Zero-point energy of ³⁵Cl₂ from local energies

The ¹Σ⁺ state of ³⁵Cl₂, not rotating, is modelled in cm⁻¹ on the whole line by

H = −2.786 d²/dx² + V, V = 26700y² + 600y³ + 500y⁴, y = 1 − e⁻ˣ < 1.

Here x = 1.7(r − 2.009) for a bond length r in Å, and the reduced mass 17.484 u gives the kinetic coefficient K = 2.786. V was fitted to CCSD(T)/def2-TZVPP energies from 1.80 to 2.34 Å (rms error 4 cm⁻¹ about its unrounded minimum) and made to keep a single well outside that range; the rounded numbers define H.

Enclose the lowest eigenvalue E₀, and test the spectroscopic formulas for ³⁵Cl₂ against it. All claims are about this model, not about experiment.

Bounds, including any figure marked "at least", are rounded outwards (lower ones down, upper ones up). Slacks and percentages come from the printed numbers.

Expanding, V = 26700(x² − 0.9775x³ + 0.5684x⁴ + …). Perturbation theory then gives levels Y₀₀ + ωₑ(v + ½) − ωₑxₑ(v + ½)², with ωₑ = 2√(2.786·26700) = 545.476672, ωₑxₑ = 2.616469 and Dunham's constant Y₀₀ = 0.011431.

A Morse curve D(y − η)² has levels (2v + 1)√(KD)(1 − η) − K(v + ½)². With D = 26528 and η = −9.1×10⁻⁵, V minus that curve is about −0.0002197 − 4.828y + 172y² + 600y³ + 500y⁴, which is at least −0.033 (lowest at y = 0.013). So

E₀ ≥ √(2.786·26528)·1.000091 − 2.786/4 − 0.033 ≥ 271.15.

For A = d/dx + W(y), H = K A†A + U with U = V − KW² + K(1 − y)dW/dy, so E₀ ≥ min U. A linear W repeats the Morse comparison. A term wy² in W would cancel the 600y³ at w ≈ 1.10, and keeps U bounded below for |w| < √(500/2.786) = 13.4. Take

W = −0.48877 + 97.9y + 1.1y²,
U ≈ 272.0838 + 0.003248y − 5.3y² − 0.04868y³ + 496.6y⁴.

U has minima 272.0695 at y = −0.073 and 272.0699 at y = 0.073, so E₀ ≥ 272.069. That removes 97% of the Morse bound's slack. It is still 0.027 under the best upper bound below, 272.0955241. In an uncertified grid solution the discarded K⟨A†A⟩ accounts for under 10⁻⁵ cm⁻¹, and the rest is the mean of U above the bound.

From above, take φ = exp(−97.52x − 98e⁻ˣ). Integrating by parts, 196⟨yⁿ⁺¹⟩ = (0.96 − n)⟨yⁿ⟩ + n⟨yⁿ⁻¹⟩, so ⟨y⟩ = 0.004898, ⟨y²⟩ = 0.00510104123, ⟨y³⟩ = 2.2912×10⁻⁵ and ⟨y⁴⟩ = 7.7839×10⁻⁵. The kinetic energy is 2.786·97.52/2, and

E₀ ≤ ⟨H⟩ ≈ 135.845360 + 136.197801 + 0.013747 + 0.038919, at most 272.09583.

The local energy Hφ/φ ≈ 272.386 − 10.92y − 56.74y² + 600y³ + 500y⁴ has variance σ² = 0.42229. Also V ≥ 26500y², which puts E₁ above 808.8. Temple's inequality, E₀ ≥ ⟨H⟩ − σ²/(E₁ − ⟨H⟩), then lowers ⟨H⟩ by 0.42229/(808.8 − 272.09583) ≈ 0.000787, to E₀ ≥ 272.09504.

Now multiply φ by a polynomial F(y). Any positive ψ gives Barta's bound E₀ ≥ min Hψ/ψ, which is the factorization with W = −ψ′/ψ; a linear program chooses F for it. Temple's bound uses the F of lowest energy (Ritz's). Each slack is the distance below 272.0955241, relative to the anharmonic shift |E₀ − ωₑ/2| = 0.643.

degree ≤ | Barta | slack | Temple | slack | Ritz (upper) | time
0 | 124.36 | 23000% | 272.09504 | 0.075% | 272.09583 | 200 ms
2 | 271.54 | 86% | 272.09524 | 0.044% | 272.09567 | 400 ms
4 | 272.041 | 8.5% | 272.0955234 | 0.00011% | 272.0955243 | 400 ms
6 | 272.0944 | 0.17% | 272.0955240 | 1.6×10⁻⁵% | 272.0955241 | 800 ms
8 | 272.095485 | 0.0061% | 272.0955240 | 1.6×10⁻⁵% | 272.0955241 | 1.2 s

Barta's certificate for degree ≤ 6 is F = 1 + 0.008869y + 0.052507y² − 0.32825y³ − 0.477y⁴ − 0.364y⁵ + 0.11y⁶. Its local energy dips to 272.09447 at y = −0.142, 272.09447 at y = −0.013 and 272.09447 at y = 0.105, while φ has an rms width of 0.071 in y. Sturm's theorem shows that neither F nor (H − 272.0944)(Fφ)/φ has a root with y ≤ 1.

Barta's bound passes Temple's for φ alone at degree 8. For ³⁵Cl₂ the best enclosure is 272.0955240 ≤ E₀ ≤ 272.0955241 cm⁻¹. Hence ωₑ/2 = 272.738 is too high by at least 0.64, ωₑ/2 − ωₑxₑ/4 = 272.0842 is too low by at least 0.011 and ωₑ/2 − ωₑxₑ/4 + Y₀₀ = 272.095650 is too high by at least 0.00012.

Gaps and ratios use the printed bounds unless stated. Intermediate decimals and uncertified values are each rounded from full precision. The final lower bound is the table's at degree 6, and the worked certificates are lower rungs.